The order of 2 forms of HNSi, by two-sided energy bounds

A. HNSi is linear, in the order H–N–Si along z. It has N–H = 1.01 Å and N–Si = 1.56 Å. Its state is the lowest ¹A₁ in C₂v, from 5σ² 6σ² 7σ² 2π⁴.
B. HSiN is linear, in the order H–Si–N along z. It has Si–H = 1.49 Å and Si–N = 1.57 Å. Its state is the lowest ¹A₁ in C₂v, from 5σ² 6σ² 7σ² 2π⁴.

At each geometry Ĥ is the Coulomb Hamiltonian of 10 electrons (12 more are frozen) in 9 orbitals: the highest occupied orbitals of restricted Hartree–Fock in cc-pVTZ, and the virtual combinations that complete the STO-3G space by largest overlap. Its rounded integrals define a finite-basis problem, not the continuum one. Bound the energy differences, in mEh, from k Lanczos steps on each Hartree–Fock (HF) determinant. Bounds are rounded outwards. Widths are taken from the printed bounds; other table entries, intermediate steps and diagnostics use unrounded values.

As exceptions, Ritz differences, bounds on differences and percentages based on them come from bounds that are already rounded. The percentage after “at least” is rounded down.

Count each spectrum from its own HF energy (−343.970 Eh for A), so that the first Lanczos element is a₁ = 0. Later diagonal elements are a_k, and off-diagonal ones b_k. β is the second level rounded down, proved by an untimed Cholesky factorization of the whole matrix with its lowest state lifted. Percentages are the largest uncertified weights of excitations.
form | HF energy | states | second level | β | largest part of b₁² | b₁ | a₂ | b₂
A | 0 | 1436 | 91% 2π → 3π | 185 | 23% 2π² → 3π² | 390.28 | 1890.47 | 950.81
B | 141.59592 | 1436 | 91% 2π → 3π | 134 | 33% 2π² → 3π² | 436.50 | 1607.06 | 882.64

The lowest Ritz value U is an upper bound, and Temple's U − σ²/(β − U) a lower one. Lehmann's, the best from the same moments, is the lowest level after adding the diagonal element that makes β an eigenvalue. Take k = 2. For A, U = 1890.47/2 − √(1890.47²/4 + 390.28²) ≈ −77.40, with the residual σ = 950.81×77.40/√(390.28² + 77.40²) = 184.96, so Temple gives −77.40 − 184.96²/262.40 ≈ −207.8. Lehmann's extra element is 185 + 950.81²/(1890.47 − 185 + 390.28²/185) = 542.5, which gives −183.7. For B, U = 1607.06/2 − √(1607.06²/4 + 436.50²) ≈ −110.91, with the residual σ = 882.64×110.91/√(436.50² + 110.91²) = 217.36, so Temple gives −110.91 − 217.36²/244.91 ≈ −303.9. Lehmann's extra element is 134 + 882.64²/(1607.06 − 134 + 436.50²/134) = 403.1, which gives −267.4.

To enclose the difference between B and A (uncertified, 98.79), start from that of the HF energies, add a bound on the first one's correlation energy, and subtract the opposite bound on the second's. The correlation energies shown use Lehmann's bound:
k | ms | correlation, A | correlation, B | Ritz difference (no bound) | Temple | Lehmann | width/difference
1 | 6 | [−823.4, 0] | [−1421.9, 0] | 141.6 | [−1280.4, 965.0] | [−1280.4, 965.0] | 23
2 | 11 | [−183.7, −77.4] | [−267.4, −110.9] | 108.1 | [−85.0, 238.5] | [−48.5, 214.4] | 2.7
3 | 16 | [−122.0, −89.6] | [−172.2, −130.8] | 100.40 | [39.4, 150.7] | [58.9, 132.8] | 0.75
4 | 21 | [−106.8, −94.0] | [−151.3, −136.1] | 99.50 | [73.3, 122.9] | [84.2, 112.3] | 0.28
6 | 31 | [−98.8, −96.5] | [−142.2, −139.0] | 99.10 | [92.1, 103.4] | [95.8, 101.4] | 0.057
8 | 45 | [−97.56, −97.16] | [−140.58, −139.92] | 98.84 | [97.21, 99.69] | [98.17, 99.24] | 0.011
10 | 54 | [−97.378, −97.305] | [−140.206, −140.111] | 98.79 | [98.631, 98.962] | [98.694, 98.863] | 0.0017

Against the uncertified −97.33 and −140.14, the printed upper bounds at k = 4 are off by 3.33 and 4.04, which cancel to 0.71 in their difference. In the enclosure they add, along with Lehmann's 9.47 and 11.16, to 28 before its own rounding. The first row to prove that B lies above A is k = 3. Correlation within this space lowers the difference by at least 30%.

form | largest weights (uncertified) | correlation, k = 10 | above A | kJ/mol | CCSD(T), kJ/mol
A | 92% RHF and 3.1% 2π² → 3π² | [−97.378, −97.305] | 0 | 0 | 0
B | 88% RHF and 5.0% 2π² → 3π² | [−140.206, −140.111] | [98.694, 98.863] | [259.12, 259.57] | 279.4

No other symmetry of the same spin in this space falls below these bounds. The last column, uncertified, correlates the valence electrons in all of cc-pVTZ. It puts B 7.7% above the middle of its interval, an effect of the small space that the bounds do not cover.